How low can the energy of Al₂O₃ go?

50 nonrelativistic electrons move in the continuum among 5 fixed point nuclei: two of charge 13 and three of charge 8. All Coulomb terms are included. E is the infimum of the ground-state energy, in hartrees, over all positions of the nuclei at which balls around them don't overlap, of radius 1.4 bohr for Al and 1 bohr for O. Bound it by hand.

Final and intermediate bounds are rounded outwards (lower ones down, upper ones up) unless marked ≈, with the constant K rounded down. Gaps come from the printed bounds.

1. The united atom. Drop every repulsion, and give a nucleus of charge Z the share Z/50 of the kinetic energy. The Hamiltonian becomes an average of bare atoms of charge 50, whose shells fill as 2, 8, 18, 22:
E ≥ −1250·(2 + 8/4 + 18/9 + 22/16) = −36875/4 ≥ −9219.

2. The nearest nucleus. The potential is linear in each nuclear charge, so at worst each is 0 or 13. By Baxter's inequality the whole potential energy is at least −Σ 27/dᵢ, where dᵢ is electron i's distance from the nearest nucleus. The kinetic energy at density ρ is at least K∫ρ^(5/3) (Lieb–Thirring), with K = 2.23 (Frank, Hundertmark, Jex and Nam), and Kρ^(5/3) − Wρ ≥ −cW₊^(5/2) with c = 0.4(0.6/K)^(3/2). Here c ≤ 0.0559. For W = 27/d − 27/0.35, ∫W₊^(5/2) ≤ 5·(5π²/4)·27^(5/2)·√0.35 ≤ 138300, so
E ≥ −0.0559·138300 − 50·27/0.35 ≥ −11589.

3. Neutral balls. By Lieb and Oxford, Σ 1/rᵢⱼ averages at least the Hartree energy D less 1.68∫ρ^(4/3). Since 1.68ρ^(4/3) ≤ 0.23ρ^(5/3) + 0.84²ρ/0.23, that costs 0.84²·50/0.23 ≤ 153.4 and leaves K = 2, with c ≤ 0.0658. Replace D by its tangent at a set of spherical clouds, each of which screens one nucleus to W = Z(1 − r/R)²/r within a radius R that fits in its ball. By Newton's theorem the clouds' mutual energy cancels the nuclear repulsion. Each cloud's own energy is 2Z²/(3R), and ∫W^(5/2) = (2048π/693)Z^(5/2)√R.
Al, with R = 0.72: 2·13²/(3·0.72) + 0.0658·(2048π/693)·13^(5/2)·√0.72 ≤ 472.4
O, with R = 0.84: 2·8²/(3·0.84) + 0.0658·(2048π/693)·8^(5/2)·√0.84 ≤ 152.2
So E ≥ −2·472.4 − 3·152.2 − 153.4 ≥ −1555.

4. Separate atoms as the trial state. For this bound, take the fillings 1s² 2p⁶ 2s² 3d³ and 1s² 2p⁶, which needn't be the atom's own. Average over determinants and drop exchange. By Newton's theorem each pair repels by at most ⟨1/r⟩ of its later member, so each subshell sees a point charge Z* and can be hydrogenic. Within a nodeless one there is a further factor 1 − C(4n, 2n)/16ⁿ, at most 5/8 for 1s, 0.73 for 2p and 0.78 for 3d. Some combination of hydrogenic 1s and 2s is orthogonal to the 1s already chosen, and serves as 2s with energy at most −Z*²/8.
Al 1s²: Z* = 13 − 5/16 = 12.6875, energy −2·12.6875²/2 ≤ −160.9
Al 2p⁶: Z* = 13 − 2 − 2.5·0.73 = 9.175, energy −6·9.175²/8 ≤ −63.1
Al 2s²: Z* = 13 − 8 − 0.5 = 4.5, energy −2·4.5²/8 ≤ −5.0
Al 3d³: Z* = 13 − 10 − 0.78 = 2.22, energy −3·2.22²/18 ≤ −0.82
O 1s²: Z* = 8 − 5/16 = 7.6875, energy −2·7.6875²/2 ≤ −59.09
O 2p⁶: Z* = 8 − 2 − 2.5·0.73 = 4.175, energy −6·4.175²/8 ≤ −13.07
Adding the atoms, E ≤ −2·229.82 − 3·72.16 ≤ −676.

Result: −1555 ≤ E ≤ −676. Relative to the trial state's total binding, 676, the gaps are 1264% (united atom), 1614% (Baxter and Lieb–Thirring) and 130% (neutral balls). Step 1 isn't extensive: for 2 copies of Al₂O₃ the united atom gives −5000·(2 + 8/4 + 18/9 + 32/16 + 40/25) = −48000, below step 2's −23178.